Replacing the long-range repulsion in a C₁₂H₁₂ non-Kekulé diradical with one square by a short-range lower bound

The molecule is C₁₂H₁₂, with the SMILES [CH2]C(=C)C(=C)C([CH2])=C1C=CC1=C. Its 12 carbons, numbered in that order, have one π orbital each, and the 12 bonds are 1–2–3, 4–5, 6–7, 8–9–10–11–12, 2–4, 4–6, 6–8 and 8–11. The Hamiltonian is H = −t Σ hᵢⱼ + U Σ nᵢ↑nᵢ↓ + Σ Vᵢⱼ(nᵢ − 1)(nⱼ − 1), where hᵢⱼ = Σσ (c†ᵢσ cⱼσ + h.c.) hops along a bond. Here t = 2.4 eV and U = 11.13 eV. The geometry is idealized as flat, with bonds of 1.4 Å, regular rings, radial bonds from the rings and 120° angles in the chains; 1–2–4–5, 2–4–6–8 and 4–6–8–11 are trans. The last sum has each pair of atoms once. At r Å apart, Vᵢⱼ is the Mataga–Nishimoto form U/(1 + Ur/14.4) rounded to 0.01 eV, which at the shortest distances gives 5.35 eV at 1.40 Å, 4.40 eV at 1.98 Å and 3.87 eV at 2.425 Å.

E₀ is the lowest energy of this finite Pariser–Parr–Pople model with 12 π electrons. How much of the repulsion can a short-range model keep, while staying below it as an operator?

Bounds are rounded outwards (lower ones down, upper ones up), and the uniform repulsion W is rounded down. Errors come from the printed numbers.

Up to one-body terms the repulsion is ½Σᵢⱼ Vᵢⱼnᵢnⱼ, with Vᵢᵢ = U. Some of its rows are:
atom 1: 11.13, 5.35, 3.87, 3.87, 2.88, 3.52, 3.87, 2.62, 2.19, 1.93, 2.19, 2.05
atom 2: 5.35, 11.13, 5.35, 5.35, 3.87, 3.87, 3.52, 2.88, 2.49, 2.09, 2.29, 2.04
atom 3: 3.87, 5.35, 11.13, 3.87, 3.52, 2.88, 2.62, 2.34, 2.16, 1.82, 1.92, 1.72
atom 4: 3.87, 5.35, 3.87, 11.13, 5.35, 5.35, 3.87, 3.87, 3.28, 2.59, 2.83, 2.38
atom 5: 2.88, 3.87, 3.52, 5.35, 11.13, 3.87, 2.88, 3.52, 3.53, 2.64, 2.64, 2.16
atom 6: 3.52, 3.87, 2.88, 5.35, 3.87, 11.13, 5.35, 5.35, 3.71, 3.08, 3.71, 3.08

Put xᵢ = nᵢ − 1, so that Σxᵢ = 0; all eigenvalues below are on such neutral vectors. If V − W is positive semidefinite on them, dropping ½x·(V − W)x can only lower the energy. This is Onsager's argument, and it leaves the repulsion W and a one-body potential. The simpler model's ground state, tried in the full H, also gives an upper bound. A uniform on-site W can be as large as V's least eigenvalue, 4.487 eV, whose charge pattern is (0.06, −0.25, 0.08, 0.41, −0.13, −0.49, 0.15, 0.49, −0.24, 0.20, −0.36, 0.10). With W = 4.48 eV, the dropped term's mean in H's numerical ground state is spread over V's eigenvectors as follows.

eigenvalue v | ⟨x²⟩ along it | ½(v − 4.48)⟨x²⟩
4.487 | 0.5014 | 0.002
4.692 | 0.4829 | 0.051
5.134 | 0.4540 | 0.148
5.634 | 0.4128 | 0.238
6.062 | 0.3736 | 0.296
6.472 | 0.2863 | 0.285
6.885 | 0.2008 | 0.241
8.114 | 0.1432 | 0.260
9.941 | 0.1308 | 0.357
9.949 | 0.1090 | 0.298
17.103 | 0.0275 | 0.174

A small semidefinite program then chooses, for each of three ranges, a W that is positive semidefinite on neutral vectors and makes that mean nearly least, and V − W ⪰ 0 is checked exactly after rounding. The longest-ranged W is not shown. The table has each entry where some W isn't 0.

atom or pair | V | W on-site | W up to one bond
1 | 11.13 | 6.35 | 6.06
2 | 11.13 | 3.96 | 6.10
3 | 11.13 | 6.05 | 7.19
4 | 11.13 | 4.17 | 6.09
5 | 11.13 | 6.07 | 6.33
6 | 11.13 | 4.28 | 5.73
7 | 11.13 | 5.68 | 6.30
8 | 11.13 | 4.55 | 5.89
9 | 11.13 | 4.64 | 6.27
10 | 11.13 | 5.49 | 6.49
11 | 11.13 | 3.54 | 5.78
12 | 11.13 | 7.15 | 7.16
1–2 | 5.35 | 0 | 0.73
2–3 | 5.35 | 0 | 1.07
2–4 | 5.35 | 0 | 0.78
4–5 | 5.35 | 0 | 0.85
4–6 | 5.35 | 0 | 0.70
6–7 | 5.35 | 0 | 0.67
6–8 | 5.35 | 0 | 0.72
8–9 | 5.35 | 0 | 0.69
8–11 | 5.35 | 0 | 0.52
9–10 | 5.35 | 0 | 1.03
10–11 | 5.35 | 0 | 0.52
11–12 | 5.35 | 0 | 1.04

Each interacting model's energy is certified by Barta's inequality in Lieb's cone of spin-reflection-positive states, in about 8.8 s. The best determinant found, with Sᶻ = 1, gives −18.084 eV, which is 2.013 eV above the last row's upper bound. Errors are measured from that bound, as shares of this correlation energy.

W | largest eigenvalue of V − W | dropped term's mean in H's state | Σ⟨nᵢ↑nᵢ↓⟩ in the simpler model | E₀ ≥ | E₀ ≤ | lower bound's error
none (Hartree) | 17.10 | 9.345 | degenerate | −33.171 | – | 649%
uniform on-site | 12.62 | 2.350 | 1.87 | −22.770 | −19.714 | 133%
on-site | 12.14 | 1.597 | 1.74 | −21.870 | −19.892 | 88%
up to one bond | 9.27 | 0.770 | 1.66 | −20.919 | −20.039 | 41%
up to two bonds | 4.92 | 0.431 | 1.62 | −20.551 | −20.073 | 23%
all of V | 0.00 | 0.000 | 1.56 | −20.098 | −20.097 | –

Cutting V off in the fluctuations x, while keeping the one-body potential, isn't safe. Taking U alone or U and the bonds' Vᵢⱼ as W leaves least eigenvalues of −6.64 and −8.60 eV in V − W, and gives energies of about −13.920 and −20.084 eV, both above E₀.